Is there a gap in a qubit chain with the moves 001 ↔ 101 ↔ 110 and 011 ↔ 100?

Each site of an infinite chain has the states |0⟩, |1⟩, and H = Σhᵢ, where hᵢ acts on 3 consecutive sites as P₁ + P₂ + P₃, with orthogonal projectors on
P₁: |001⟩ − 2|101⟩ + 2|110⟩
P₂: |011⟩ − 3|100⟩
P₃: the span of |010⟩, |111⟩
Bound Δ, the infimum of the positive spectrum over all finite defects and domain walls between zero-energy states.

All bounds are rounded outwards (lower ones down, upper ones up). The percentage width comes from the printed bounds, as does the percentage after “at least”, which is rounded down.

Up to period 3, the repeating pattern on which no term acts is 0.

Upper bounds. H maps a finite defect in such patterns only to other shapes and positions of it, and any positive level among these is at least Δ (z is the Bloch phase per step, tried at ±1). A search of hundreds of defects for low levels gave this example:
- …000 10101011 000… reaches more than 1000 shapes. Keeping 3, 10, 40, 200, 1000 of them, always adding the narrowest neighbour (widths up to 8, 8, 8, 9, 11), and minimizing ⟨H²⟩/⟨H⟩, which ignores zero modes, gives Δ ≤ 3.08, 1.088, 1.0622, 1.0618, 1.0617, the last at z = −1.

On 4 sites, h₁+h₂ splits the strings on which it acts into connected classes:
0001 0101 0110 1000: [[10,−20,20,0], [−20,130,−40,0], [20,−40,49,−27], [0,0,−27,81]]/90, characteristic polynomial x(x − 1)(45x² − 90x + 23), eigenvalues 0, (15 − √110)/15, 1, (15 + √110)/15
the 10 strings connected to 0010: eigenvalues 0.0445, 0.142, 0.706, 0.870, …
1111: 2

On 5 sites, h₁+h₂+h₃ has these classes:
the 30 strings connected to 00001: eigenvalues 0.0156, 0.0828, 0.332, 0.442, …
11111: 3

A short certificate, checked exactly, is M = 0.45{h₁,h₂} + 0.45{h₂,h₃} + 0.1{h₃,h₄} + 0.43{h₁,h₃} + 0.33{h₂,h₄} + 0.24{h₃,h₅} + 0.6{h₁,h₄} + 0.4{h₂,h₅} + {h₁,h₅} + ΣᵢΣ_P aᵢ(P) Pᵢ ≥ 0, where h = ΣP:
projector | a₁, a₂, a₃, a₄, a₅ | 1 − Σa
P₁ | −0.3, 0.04, 0.5, 0.04, 0.06 | 0.66
P₂ | 0.17, −0.02, 0.05, 0.1, 0.04 | 0.66
P₃ | −0.3, 0.3, 0.15, 0.1, 0.09 | 0.66
The anticommutators have total weight 1 at each distance up to 4, as in H², and farther terms commute and have products ≥ 0. So the translates of M add up to at most H² − 0.66H, and Δ ≥ 0.66.

Lower bounds. Let εₘ be the least nonzero level of m consecutive terms with open ends. Terms more than 2 apart commute, so their products are ≥ 0, and ‖h‖ ≤ 1. Squaring the block and adding its translates, as Knabe did, then gives Δ ≥ (mεₘ − 2²)/(m − 2), which no length below makes positive. More flexibly, a semidefinite program makes Σᵢⱼhᵢhⱼ/(m − |i − j|) − γΣhᵢ/m + Y⊗1 − 1⊗Y ≥ 0 on the block, where Y acts on the excited states of m − 1 terms, within each class of strings that they connect. Over all translates Y cancels and only distant products are missing, so H² ≥ γH and Δ ≥ γ.
m | largest matrix | εₘ ≥ | in the class of | unknowns in Y | γ | seconds
3 | 30 | 0.0155 | 00001 | 62 | fails (≈ −0.28) | 0.02
4 | 62 | 0.0192 | 000001 | 466 | 0.878 | 0.1
5 | 126 | 0.0194 | 0000001 | 1954 | 1.050 | 2
6 | 254 | 0.0194 | 00000001 | 8002 | 1.0585 | 71

What mattered at m = 5. Each version of that inequality is limited by a worst block state (uncertified), whose products at distance 0, 1, … add up to about the best γ, in units of its energy. With Y = 0 it has 1, 5, 44, 26, 24% of its energy on successive terms, whereas Y forces equal shares.
version | % of its energy in the leading parts of h | products by distance | γ
Y = 0 | P₁: 50, P₃: 31, P₂: 19 | 1.000, −0.781, −0.633, 0.078, 0.026 | none
no products beyond distance 2 | P₃: 49, P₁: 36, P₂: 15 | 1.000, −0.088, −0.370 | 0.542
full | P₂: 58, P₃: 28, P₁: 14 | 1.000, 0.192, −0.324, 0.076, 0.106 | 1.050

So 1.0585 ≤ Δ ≤ 1.0617, a width of 0.30% of the upper bound. The level ε₆ ≤ 0.0195, with <1, 1, 7, 43, 26, 23% of its energy on successive terms, lies at least 98% below Δ: the ends put it inside the bulk gap.